Bosons with density-assisted hopping on the chain of fused hexagons at filling 1

Each site of the infinite chain of fused hexagons (two legs ABAB…, with rungs between the A sites) holds any number of bosons, n = b†b. An A site (1/2 of all) has 2 leg bonds and 1 rung bond, and a B site has 2 leg bonds.
H = −Σ_leg K_ij − 2 Σ_rung K_ij + Σ u_i, with K_ij = b_i†b_j + (1/8)b_i†(n_i + n_j)b_j + h.c. and u = 5n(n − 1).
Bound e, the lowest energy per site at mean density ⟨n⟩ = 1.

Bounds and percentage ranges are rounded outwards (lower ends down, upper ends up). Gaps and other percentages come from the printed numbers.

Anderson's bound writes H as a sum of overlapping cluster Hamiltonians h, each at least its lowest level. A chemical potential handles the density: replacing u by v = u − 3n shifts e by −3. Each h conserves N = Σ n, so small N can be diagonalized (levels at or near the minimum are rounded down, to certified floors). For the tail of large N, h is bounded by a sum of one-site floors, since K_ij ≤ κ_i + κ_j with κ = (7/8)n + ¼n².
A leg bond, from A to B, has h = −K₁₂ + ¼v₁ + ½v₂. On |0, 2⟩, |1, 1⟩, |2, 0⟩ it is [2, −(9/8)√2, 0; −(9/8)√2, −9/4, −(9/8)√2; 0, −(9/8)√2, 1]. For N = 0…3 the lowest levels are 0, −2.193, −3.3133, −2.782. For whole n the floor is n² − 2.875n ≥ 2n − 5.75 on A and 2.25n² − 4.875n ≥ 2n − 4.75 on B, so h ≥ 2N − 10.5, which is at least −2.5 from N = 4 on.
A rung bond has h = −2K₁₂ + ½(v₁ + v₂). On |1, 1⟩, |2, 0⟩ (symmetrized) it is [−3, −9/2; −9/2, 2]. For N = 0…4 the lowest levels are 0, −3.5, −5.648, −5.6603, −3.77. For whole n the floor is 2n² − 5.75n ≥ 5n − 14.25 on each end, so h ≥ 5N − 28.5, which is at least −3.5 from N = 5 on.
So e ≥ 3 − 3.3133 + 1/4 × (−5.6603) ≥ −1.729.

For the star of bonds around an A site, let h be 0.91u − 2.29n at the centre, plus the mean of u − 1.57n − 2K over its 2 leg neighbours, plus 0.09u + 0.72n − K for its rung neighbour. For N = 0…9 the lowest levels are 0, −3.325, −4.914, −5.782, −5.794, −5.223, −4.111, −2.473, −0.327, 2.314. For whole n the floor is 3.8n² − 9.465n ≥ 2n − 7.73 on the centre, 2.25n² − 4.16n ≥ 2n − 3.91 on each of 2 tips and 0.2n² − 0.605n ≥ 2n − 8.435 on one tip, so h ≥ 2N − 23.985, which is at least −3.985 from N = 10 on. The stars add up to H with u replaced by u − 1.57n, so e ≥ 1.57 + 1/2 × (−5.794) ≥ −1.327.

Trial states bound e from above. The best Gutzwiller product of one-site states that was found has probabilities P(0), P(1), … ≈ 0.157, 0.642, 0.187, 0.013, 0.001, <0.001, … with |⟨b⟩| = 0.90 on A, and 0.153, 0.754, 0.091, 0.002, <0.001, … with |⟨b⟩| = 0.74 on B. From its unrounded amplitudes, on-site energy 1.635 and hopping −2.4999 give e ≤ −0.864. Products of clusters of 2 and 1 sites, holding all the rung bonds, give −0.932. Matrix-product states of bond dimension 2, 4, 8 and 12 give −1.001, −1.067, −1.092 and −1.097.

In the table, a cluster's bonds first have equal weights within a class, each with its share of its ends. Then each u, n and bond gets its own weight. The chemical potential is optimized for every entry. Sectors up to the listed N (lower for a row's smaller clusters) are certified one by one, on symmetric states, which hold the lowest level by Perron–Frobenius. A double star is a bond and every bond that touches it. Gaps from the reweighted bounds to −1.097 are relative to T = 2.44, the size of the hopping energy in the matrix-product state.
clusters | sites | N ≤ | states in the largest sector | e ≥ (equal) | e ≥ (reweighted) | gap | seconds
bonds | 2, 2 | 24 | 25 | −1.726 | −1.702 | 25% | 0.3
stars | 4, 3 | 10 | 161 | −1.386 | −1.327 | 9.4% | 0.5
double stars | 5, 6 | 18 | 5273 | −1.274 | −1.230 | 5.5% | 6
hexagons | 6 | 15 | 3936 | −1.229 | −1.229 | 5.4% | 0.6

At the optimum the 6-site cluster has N = 6 and 7 with weights 0.92 and 0.08. Thus −1.229 ≤ e ≤ −1.097, and the Gutzwiller bound is too high by 9.5% to 15% of T.

With the hopping scaled by s, using reweighted hexagons:
s | e ≥ | Gutzwiller e ≤ | its largest |⟨b⟩|
1/4 | −0.074 | 0.000 | 0
1/2 | −0.298 | −0.007 | 0.39
3/4 | −0.681 | −0.314 | 0.79
5/4 | −1.902 | −1.542 | 0.96
As e is concave in s, the true hopping energy at s = 1 is at least (−1.902 + 1.097)/0.25 = −3.22 and at most (−1.097 + 0.681)/0.25 = −1.664.